Moment hierarchy for the mixed-field Ising antiferromagnet on a partly diamond-decorated triakis triangular lattice, J = (0.5, 0.3, 1), g = 0.8, h = 1.5

Spins 1/2 with Pauli matrices X, Y, Z sit on the infinite triakis triangular lattice with each bond of one kind replaced by a bonded pair of sites, each joined to both its ends. Its 2D cell has nine sites (A, B1 to B6, C1, C2), and B1(−1,1) is B1 shifted by (−1,1) cells. Each cell's 21 bonds form three symmetry classes:
class 1, J₁ = 0.5: A–B1, A–B1(−1,1), A–B2, A–B2(−1,1), A–B3, A–B3(0,−1), A–B4, A–B4(0,−1), A–B5, A–B5(1,0), A–B6, A–B6(1,0) (making a connected net)
class 2, J₂ = 0.3: B1–B2, B3–B4, B5–B6 (making dimers)
class 3, J₃ = 1: A–C1, A–C1(1,0), A–C1(0,1), A–C2, A–C2(−1,0), A–C2(0,−1) (original bonds, making a connected net)
H = Σ J ZᵢZⱼ − h Σ Xᵢ − g Σ Zᵢ counts each bond once, with g = 0.8 and h = 1.5. Bound the ground-state energy per site, e.

Bounds and proved ranges are rounded outwards (lower ends down, upper ends up). Gaps and percentages come from the printed numbers.

Let z₁, z₂, z₃ be the means of ⟨ZZ⟩ over each class, x(A), x(B), x(C) those of ⟨X⟩ over each letter's sites and m(A), m(B), m(C) those of ⟨Z⟩ over each letter's sites. Then e = (2/3)z₁ + 0.1 z₂ + (2/3)z₃ − (1/6)x(A) − x(B) − (1/3)x(C) − (4/45)m(A) − (8/15)m(B) − (8/45)m(C). Squares give a first bound. Products are symmetrized, so that anticommuting strings cancel, and a string outside H is bounded by ±1.
Call A site 0 and B1, B2, B3, B4, B5, B6, B3(0,−1), B4(0,−1), B5(1,0), B6(1,0), B1(−1,1), B2(−1,1), C1, C2, C1(1,0), C1(0,1), C2(−1,0), C2(0,−1) sites 1 to 18, with T₁ = Z₀Z₁+Z₀Z₂+Z₀Z₃+Z₀Z₄+Z₀Z₅+Z₀Z₆+Z₀Z₇+Z₀Z₈+Z₀Z₉+Z₀Z₁₀+Z₀Z₁₁+Z₀Z₁₂, T₂ = Z₀Z₁₃+Z₀Z₁₄+Z₀Z₁₅+Z₀Z₁₆+Z₀Z₁₇+Z₀Z₁₈, T₃ = X₀ and T₄ = Z₀. For V = 1.71 + 0.11 T₂ − 0.56 T₃ + T₄,
  0 ≤ V² = 2.9241 + 0.3762 T₂ − 1.9152 T₃ + 3.42 T₄ + 0.0121 T₂² − 0.1232 T₂T₃ + 0.22 T₂T₄ + 0.3136 T₃² − 1.12 T₃T₄ + T₄².
On average T₂ = 6z₃, T₃ = x(A), T₄ = m(A), T₂² ≤ 36, T₂T₃ = 0, T₂T₄ = 6m(C), T₃² = 1, T₃T₄ = 0 and T₄² = 1, so 2.2572 z₃ − 1.9152 x(A) + 3.42 m(A) + 1.32 m(C) ≥ −4.6733.
Call B1 site 0 and A, A(1,−1), B2 sites 1 to 3, with T₁ = Z₀Z₁+Z₀Z₂, T₂ = Z₀Z₃, T₃ = X₀ and T₄ = Z₀. For V = −1.44 − 0.31 T₁ − 0.1 T₂ + T₃ + 0.5 T₄,
  0 ≤ V² = 2.0736 + 0.8928 T₁ + 0.288 T₂ − 2.88 T₃ − 1.44 T₄ + 0.0961 T₁² + 0.062 T₁T₂ − 0.62 T₁T₃ − 0.31 T₁T₄ + 0.01 T₂² − 0.2 T₂T₃ − 0.1 T₂T₄ + T₃² + T₃T₄ + 0.25 T₄².
On average T₁ = 2z₁, T₂ = z₂, T₃ = x(B), T₄ = m(B), T₁² ≤ 4, T₁T₂ = 2z₁, T₁T₃ = 0, T₁T₄ = 2m(A), T₂² = 1, T₂T₃ = 0, T₂T₄ = m(B), T₃² = 1, T₃T₄ = 0 and T₄² = 1, so 1.9096 z₁ + 0.288 z₂ − 2.88 x(B) − 0.62 m(A) − 1.54 m(B) ≥ −3.718.
Call C1 site 0 and A, A(−1,0), A(0,−1) sites 1 to 3, with T₁ = Z₀Z₁+Z₀Z₂+Z₀Z₃, T₂ = X₀ and T₃ = Z₀. For V = −2.47 − 0.47 T₁ + T₂ + 0.87 T₃,
  0 ≤ V² = 6.1009 + 2.3218 T₁ − 4.94 T₂ − 4.2978 T₃ + 0.2209 T₁² − 0.94 T₁T₂ − 0.8178 T₁T₃ + T₂² + 1.74 T₂T₃ + 0.7569 T₃².
On average T₁ = 3z₃, T₂ = x(C), T₃ = m(C), T₁² ≤ 9, T₁T₂ = 0, T₁T₃ = 3m(A), T₂² = 1, T₂T₃ = 0 and T₃² = 1, so 6.9654 z₃ − 4.94 x(C) − 2.4534 m(A) − 4.2978 m(C) ≥ −9.8459.
Multiplying by 0.0852, 0.3463 and 0.06748 and adding gives e ≥ −2.35011 + R, with the remainder R = 0.00538 z₁ + 0.00027 z₂ + 0.00433 z₃ − 0.0035 x(A) − 0.00266 x(B) + 0.00002 x(C) − 0.00002 m(A) − 0.00004 m(B) − 0.00023 m(C) (rounded away from zero). Since z₁ ≥ −1, z₂ ≥ −1, z₃ ≥ −1, x(A) ≤ 1, x(B) ≤ 1, x(C) ≥ −1, m(A) ≤ 1, m(B) ≤ 1 and m(C) ≤ 1, R ≥ −0.01645. So e ≥ −2.3666.

Any state bounds e from above. These repeat a unit along the given cell vectors, perhaps with commuting or disjoint gates on top, so that interval arithmetic can evaluate them on the infinite lattice.
optimized unit | repeated by | e ≤
nine unentangled spins | (1,0) (0,1) | −2.3387
nine spins with 21 commuting gates exp(−iθSᶻSᶻ), one a bond, in local axes | (1,0) (0,1) | −2.3396
one 16-site and one 2-site cluster | (1,0) (1,−2) | −2.3396
one 16-site and one 2-site cluster joined by two 4-site gates | (1,0) (1,−2) | −2.3397

The matrix ⟨P†Q⟩ over any list of operators is positive semidefinite in every state. A ground state averaged over symmetries keeps its energy, so entries can be equated under translations and 24 point operations, and many vanish or coincide by spin symmetries and time reversal. Optimizing over the remaining entries, or moments, is a semidefinite program, whose dual certificate is verified in interval arithmetic. Lists are centred on A, B1 and C1, with 1 included, and reach is the sum of an operator's sites' distances from the centre, in bonds. For example, with A, B1, C1, B2 as sites 0 to 3, the matrix's real part includes
P \ Q | Z₀ | Z₁ | Z₂ | Z₃ | iY₀
Z₀ | 1 | z₁ | z₃ | z₁ | x(A)
Z₁ | z₁ | 1 | ⟨Z₁Z₂⟩ | z₂ | 0
Z₂ | z₃ | ⟨Z₁Z₂⟩ | 1 | ⟨Z₁Z₂⟩ | 0
Z₃ | z₁ | z₂ | ⟨Z₁Z₂⟩ | 1 | 0
iY₀ | x(A) | 0 | 0 | 0 | 1

rung | operators added (how many at each centre) | moments | e ≥ | relative gap to −2.3397 | seconds
1 | X, Y, Z to reach 1 (57+12+12); H's own bond strings to reach 1 (18+3+3) | 109 | −2.3401 | 0.017% | <0.1
2 | X, Y, Z to reach 2 (75+102+138); H's own bond strings to reach 4 (48+47+69) | 530 | −2.3401 | 0.017% | 1
3 | other Pauli strings on bonds to reach 1 (144+24+24) | 1219 | −2.3399 | 0.0085% | 3
4 | other Pauli strings on bonds to reach 2 (192+40+24) | 1480 | −2.3399 | 0.0085% | 3

Starting from rung 3's −2.3399, each group of operators is either dropped or extended by one shell, and the extensions' gains were used to choose rung 4:
operators | e ≥ if dropped | next reach (how many) | moments | e ≥ if extended
X, Y, Z | −2.3399 | not run | – | –
H's own bond strings | −2.3399 | 5 (132+85+114) | 1741 | −2.3399
other Pauli strings on bonds | −2.3401 | 2 (192+40+24) | 1480 | −2.3399

Rung 3 raises the −2.3666 worked out above to −2.3399, with a separate certificate that isn't printed. So −2.3399 ≤ e ≤ −2.3397. Minimizing and maximizing a mean under rung 3 and e ≤ −2.3397 bounds it too.
symmetry-averaged mean | rung 4, uncertified | best trial state | proved range
z₁ | −0.711 | −0.711 | −0.720 to −0.702
z₂ | 0.505 | 0.506 | 0.491 to 0.520
z₃ | −0.916 | −0.916 | not run
x(A) | 0.166 | 0.165 | not run
x(B) | 0.692 | 0.692 | not run
x(C) | 0.371 | 0.371 | not run
m(A) | −0.986 | −0.986 | not run
m(B) | 0.721 | 0.721 | not run
m(C) | 0.928 | 0.929 | 0.922 to 0.935
ZZ on A–A(1,0) (2 steps) | 0.972 | not run | 0.966 to 0.977
ZZ on A–B1(−1,0) (3 steps) | −0.711 | not run | −0.720 to −0.701
ZZ on A–C1(1,1) (3 steps) | −0.915 | not run | −0.922 to −0.908
ZZ on A–A(1,1) (4 steps) | 0.972 | not run | not run
ZZ on A–A(2,0) (4 steps) | 0.972 | not run | not run

At other values of h, rung 3 and a state with commuting gates, its repeating unit and angles chosen afresh for each row, give these bounds, beside some of the rung's uncertified means:
h | e ≥ | e ≤ | relative gap | x(A) | x(B) | x(C) | ZZ on A–A(1,0)
0 | −1.8556 | −1.8555 | 0.0054% | 0.00 | 0.00 | 0.00 | 1.00
0.5 | −1.9180 | −1.9179 | 0.0052% | 0.05 | 0.31 | 0.13 | 1.00
1 | −2.0894 | −2.0893 | 0.0048% | 0.10 | 0.55 | 0.26 | 0.99
2 | −2.6459 | −2.6457 | 0.0076% | 0.25 | 0.79 | 0.48 | 0.94
2.5 | −2.9929 | −2.9926 | 0.010% | 0.34 | 0.85 | 0.57 | 0.88
3.5 | −3.7800 | −3.7786 | 0.037% | 0.56 | 0.92 | 0.74 | 0.67